Classical spins with off-diagonal, compass and single-ion terms on the fcc lattice, with J₁, Γ₁, K₂ and A

The infinite fcc lattice consists of the integer points (x, y, z) with x + y + z even, with metric R² = x² + y² + z². Each site has a classical unit vector S in three dimensions, and each pair of class 1 has the energy J₁ S·S′ − Γ₁ n_αn_β(S_αS′_β + S_βS′_α) and each pair of class 2 has the energy K₂(n·S)(n·S′). For the separation (x, y, z) from S to S′, n is the shortest integer vector along it, and α, β are the axes on which n is not zero. Each site adds A S_z².

class | R² | example | pairs per site
1 | 2 | (0,0,0) to (1,1,0) | 6
2 | 4 | (0,0,0) to (2,0,0) | 3

Bound the ground-state energy per site, E₀, for (J₁, Γ₁, K₂, A) = (6, 5, −3, 1), (2, 6, −1, 1), (−2, −6, 1, 3) and (−3, −2, 3, 2).

Decimal bounds are rounded outwards (lower ones down, upper ones up). Gaps come from the printed bounds.

The Luttinger–Tisza method relaxes |S| = 1 on every site to ⟨|S|²⟩ = 1 on average. The energy is then a quadratic form in Fourier modes, so E₀ ≥ min λ(k), where λ is the lowest eigenvalue of Λ = ½ Σ M e^(ik·r), summed over the separations r, with M the matrix of a bond S·MS′ (and twice the single-ion matrix at r = 0). Here k·r = ux + vy + wz. The nonzero upper entries are
Λ(x,x) = 2J₁(cos u cos v + cos u cos w + cos v cos w) + K₂ cos 2u
Λ(x,y) = 2Γ₁ sin u sin v
Λ(x,z) = 2Γ₁ sin u sin w
Λ(y,y) = 2J₁(cos u cos v + cos u cos w + cos v cos w) + K₂ cos 2v
Λ(y,z) = 2Γ₁ sin v sin w
Λ(z,z) = 2J₁(cos u cos v + cos u cos w + cos v cos w) + K₂ cos 2w + A

Symmetric points of the zone, with some exact eigenvalues, are:
k₁ = (0°, 0°, 0°): 6J₁ + K₂ (×2), 6J₁ + K₂ + A
k₂ = (180°, 0°, 0°): K₂ − 2J₁ (×2), K₂ + A − 2J₁
k₃ = (0°, 0°, 180°): K₂ − 2J₁ (×2), K₂ + A − 2J₁
k₄ = (180°, 0°, 90°): A − 2J₁ − K₂, K₂ − 2J₁ (×2)
k₅ = (90°, 90°, 90°): −2Γ₁ − K₂, and two more

For (6, 5, −3, 1), the largest singular value of M is 11 in class 1 and 3 in class 2, and the single-ion term is at least 0, so term by term E₀ ≥ −6·11 − 3·3 = −75.
In floating point, λ = 33, −15, −15, −15, −7 at the symmetric points. The least found is −16, at k = (41.4°, 41.4°, 180°). A grid of N steps along each reciprocal period misses at most B(2π/N)²/8, where B sums bounds on Λ's second derivatives in those phases. With B = 93, the grids N = 8, 64, 8192 (refined only where needed, in interval arithmetic) have the least λ = −15.9706, −15.9915, −16.0000, and so prove E₀ ≥ −23.2, −16.11, −16.0001, in 1 s. The eigenvector there is linearly polarized.
Coplanar spins, optimized in the 7-site cell with periods (1,0,1), (0,2,0), (3,1,−4) (directions not listed), have energies per site, coupling by coupling, of (−11.8766, −0.9640, −2.4017, 0.1964) and E ≤ −15.0459. So −16.0001 ≤ E₀ ≤ −15.0459. Relative to the size of the upper bound, the gaps were 398% (terms) and 6.3% (Luttinger–Tisza).

For (2, 6, −1, 1), the largest singular value of M is 8 in class 1 and 1 in class 2, and the single-ion term is at least 0, so term by term E₀ ≥ −6·8 − 3·1 = −51.
Here λ = 11, −5, −5, −5, −11 at the symmetric points. The least found is −85/7, at k = (106.6°, 106.6°, 0°). With B = 57, the grids N = 8, 64, 8192 have the least λ = −11.7782, −12.1426, −12.14286, and so prove E₀ ≥ −16.2, −12.212, −12.1429, in 0.8 s. The eigenvector there is linearly polarized.
Noncoplanar spins, optimized in the 27-site cell with periods (3,3,0), (3,0,3), (0,3,3) (directions not listed), have energies (−2.97129, −8.86708, 0.47812, 0.22481) and E ≤ −11.1354. So −12.1429 ≤ E₀ ≤ −11.1354. The gaps were 358% (terms) and 9.0% (Luttinger–Tisza).

For (−2, −6, 1, 3), the largest singular value of M is 8 in class 1 and 1 in class 2, and the single-ion term is at least 0, so term by term E₀ ≥ −6·8 − 3·1 = −51.
Here λ = −11, 5, 5, 5, −24.0540 at the symmetric points. The least found is −24.0540, at k₅. With B = 57, the grids N = 8, 64, 8192 each have the least λ = −24.05398, and so prove E₀ ≥ −28.5, −24.123, −24.0540, in 0.2 s.
Collinear spins with periods (1,0,1), (0,1,1), (1,1,−2), pointing along [−395,−395,364] at (0,0,0); [395,395,−364] at (2,0,0), have energies (0, −23.94812, −1, 0.89414) and E ≤ −24.0539. So −24.0540 ≤ E₀ ≤ −24.0539. The gaps were 112% (terms) and 0.00042% (Luttinger–Tisza, all from the grid and rounding).

For (−3, −2, 3, 2), the largest singular value of M is 5 in class 1 and 3 in class 2, and the single-ion term is at least 0, so term by term E₀ ≥ −6·5 − 3·3 = −39.
Here λ = −15, 9, 9, 5, −10.4031 at the symmetric points. The least found is −15, at k₁. With B = 48, the grids N = 8, 64, 8192 each have the least λ = −15, and so prove E₀ ≥ −18.8, −15.058, −15.0001, in 1 s.
Parallel spins along (−1,0,0) have energies (−18, 0, 3, 0) and E = −15. So −15.0001 ≤ E₀ ≤ −15. The gaps were 160% (terms) and 0.00067% (Luttinger–Tisza, all from the grid and rounding).